The spinless Salpeter equation for two quarks of mass 0.25 GeV in a Cornell potential with a softened coupling

In the continuum in three dimensions (ħ = c = 1, r in GeV⁻¹), H = 2√(p² + 0.0625) + V(r), with V = −0.6(1 − e^(−r))/r + 0.16r. Bound the lowest level E for ℓ = 0, 1 and 3. Gaps are relative to the kinetic energy, without the rest mass.

Bounds are rounded outwards (lower ones down, upper ones up). Gaps and other percentages come from the printed numbers.

Two local substitutes for the root give lower bounds. One is Herbst's inequality, which in the sector ℓ is |p| ≥ C/r with C = 2Γ(ℓ/2 + 1)²/Γ(ℓ/2 + ½)². It's applied after √(p² + 0.0625) ≥ s|p| + 0.25√(1 − s²) for any s in [0, 1]. The other uses that the square root is operator monotone: for any φ(r), 0.0625 + p² ≥ M = 0.0625 + φ′ + (2ℓ + 2)φ/r − φ², so H ≥ V + 2√M if M ≥ 0. From above, the root lies below each tangent (0.0625 + p² + μ²)/(2μ), which gives a Schrödinger operator, and Ritz's method can take it exactly in momentum space. All bounds are proved in interval arithmetic. Brackets show the gap to the best bound on the other side.

For ℓ = 0, where the kinetic energy is about 0.451 (uncertified):
- With C = 2/π and s = 0.79, V + 1.58C/r ≥ 0.5635, with its minimum at r ≈ 2.0, and the mass adds about 0.3066, so E ≥ 0.870 (85%).
- φ = 0.217r e^(−0.2r) gives M = 0.0625 + 0.651e^(−0.2r) − 0.0434r e^(−0.2r) − 0.047089r²e^(−0.4r) and E ≥ 1.089 (36%), tightest at r = 0.
- φ = 0.15r e^(−0.2r) + 0.113r/(1 + r) gives M = 0.0625 + 0.45e^(−0.2r) − 0.03r e^(−0.2r) + 0.339/(1 + r) − 0.0225r²e^(−0.4r) − 0.0339r²e^(−0.2r)/(1 + r) − 0.113r/(1 + r)² − 0.012769r²/(1 + r)² and E ≥ 1.213 (8.8%), tightest at r ≈ 0.62 and 3.4.
- The best φ solves a Klein–Gordon problem: a validated node count shows 0.0625 + p² ≥ max(1.227 − V, 0)²/4, so E ≥ 1.227 (5.7%).
- The nonrelativistic tangent μ = 0.25 adds 0.5 to the level of p²/0.25 + V, at most 0.9357, so E ≤ 1.436 (46%).
- The tangent μ = 0.48 adds about 0.6102 to the level of p²/0.48 + V, at most 0.6905, so E ≤ 1.301 (16%).
- The radial function e^(−0.46r) has ⟨V⟩ = 54601/176640 ≈ 0.3091 and ⟨p²⟩ = 0.2116, so Jensen's inequality would put its kinetic term below 1.0471. Its momentum density, ∝ p²/(p² + 0.2116)⁴, gives about 0.9564, so E ≤ 1.266 (8.6%).
- Polynomials of 4, 6 and 8 terms times e^(−0.6r) give E ≤ 1.25279, 1.25275 and 1.25275 (1.5 s).
So 1.227 ≤ E ≤ 1.25275, a gap of 5.7%. The last Ritz step gained under 0.1% of that.

For ℓ = 1, where the kinetic energy is about 0.607 (uncertified):
- With C = π/2 and s = 0.87, V + 1.74C/r ≥ 1.1725, with its minimum at r ≈ 3.7, and the mass adds about 0.2465, so E ≥ 1.419 (46%).
- φ = 0.24r e^(−0.2r) gives M = 0.0625 + 1.2e^(−0.2r) − 0.048r e^(−0.2r) − 0.0576r²e^(−0.4r) and E ≥ 1.620 (12%), tightest at r ≈ 5.1.
- φ = 0.14r e^(−0.2r) + 0.25r/(2 + r) gives M = 0.0625 + 0.7e^(−0.2r) − 0.028r e^(−0.2r) + 1.25/(2 + r) − 0.0196r²e^(−0.4r) − 0.07r²e^(−0.2r)/(2 + r) − 0.25r/(2 + r)² − 0.0625r²/(2 + r)² and E ≥ 1.641 (8.9%), tightest at r ≈ 4.6.
- The best φ gives E ≥ 1.680 (2.5%).
- The nonrelativistic tangent μ = 0.25 adds 0.5 to the level of p²/0.25 + V, at most 1.4677, so E ≤ 1.968 (47%).
- The tangent μ = 0.56 adds about 0.6716 to the level of p²/0.56 + V, at most 1.0662, so E ≤ 1.738 (9.6%).
- The radial function r e^(−0.54r) has ⟨V⟩ ≈ 0.5905 and ⟨p²⟩ = 0.2916, so Jensen's inequality would put its kinetic term below 1.1902. Its momentum density, ∝ p⁴/(p² + 0.2916)⁶, gives about 1.1159, so E ≤ 1.707 (4.4%).
- Polynomials of 4, 6 and 8 terms times r e^(−0.8r) give E ≤ 1.69524, 1.69522 and 1.69522 (1.4 s).
So 1.680 ≤ E ≤ 1.69522, a gap of 2.5%. The last Ritz step gained under 0.1% of that.

For ℓ = 3, where the kinetic energy is about 0.861 (uncertified):
- With C = 9π/8 and s = 0.92, V + 1.84C/r ≥ 1.9439, with its minimum at r ≈ 6.1, and the mass adds about 0.1960, so E ≥ 2.139 (23%).
- φ = 16/(20 + r) gives M = 0.0625 + 128/(r(20 + r)) − 272/(20 + r)² and E ≥ 2.241 (11%), tightest at r ≈ 6.5.
- φ = 0.6/(20 + r) + 0.169r e^(−0.1r) gives M = 0.0625 + 1.521e^(−0.1r) − 0.0169r e^(−0.1r) − 0.028561r²e^(−0.2r) + 4.8/(r(20 + r)) − 0.2028r e^(−0.1r)/(20 + r) − 0.96/(20 + r)² and E ≥ 2.317 (2.4%), tightest at r ≈ 7.4.
- The best φ gives E ≥ 2.3305 (0.79%).
- The nonrelativistic tangent μ = 0.25 adds 0.5 to the level of p²/0.25 + V, at most 2.29724, so E ≤ 2.7973 (54%).
- The tangent μ = 0.68 adds about 0.77191 to the level of p²/0.68 + V, at most 1.60077, so E ≤ 2.3727 (4.9%).
- The radial function r³ e^(−0.67r) has ⟨V⟩ ≈ 0.97529 and ⟨p²⟩ = 0.4489, so Jensen's inequality would put its kinetic term below 1.43025. Its momentum density, ∝ p⁸/(p² + 0.4489)¹⁰, gives about 1.37165, so E ≤ 2.3470 (1.9%).
- Polynomials of 4, 6 and 8 terms times r³ e^(−r) give E ≤ 2.337349, 2.337337 and 2.337336 (1.5 s).
So 2.3305 ≤ E ≤ 2.337336, a gap of 0.79%. The last Ritz step gained under 0.1% of that.

The step from ℓ = 0 to ℓ = 1 is therefore between 0.427 and 0.469 GeV.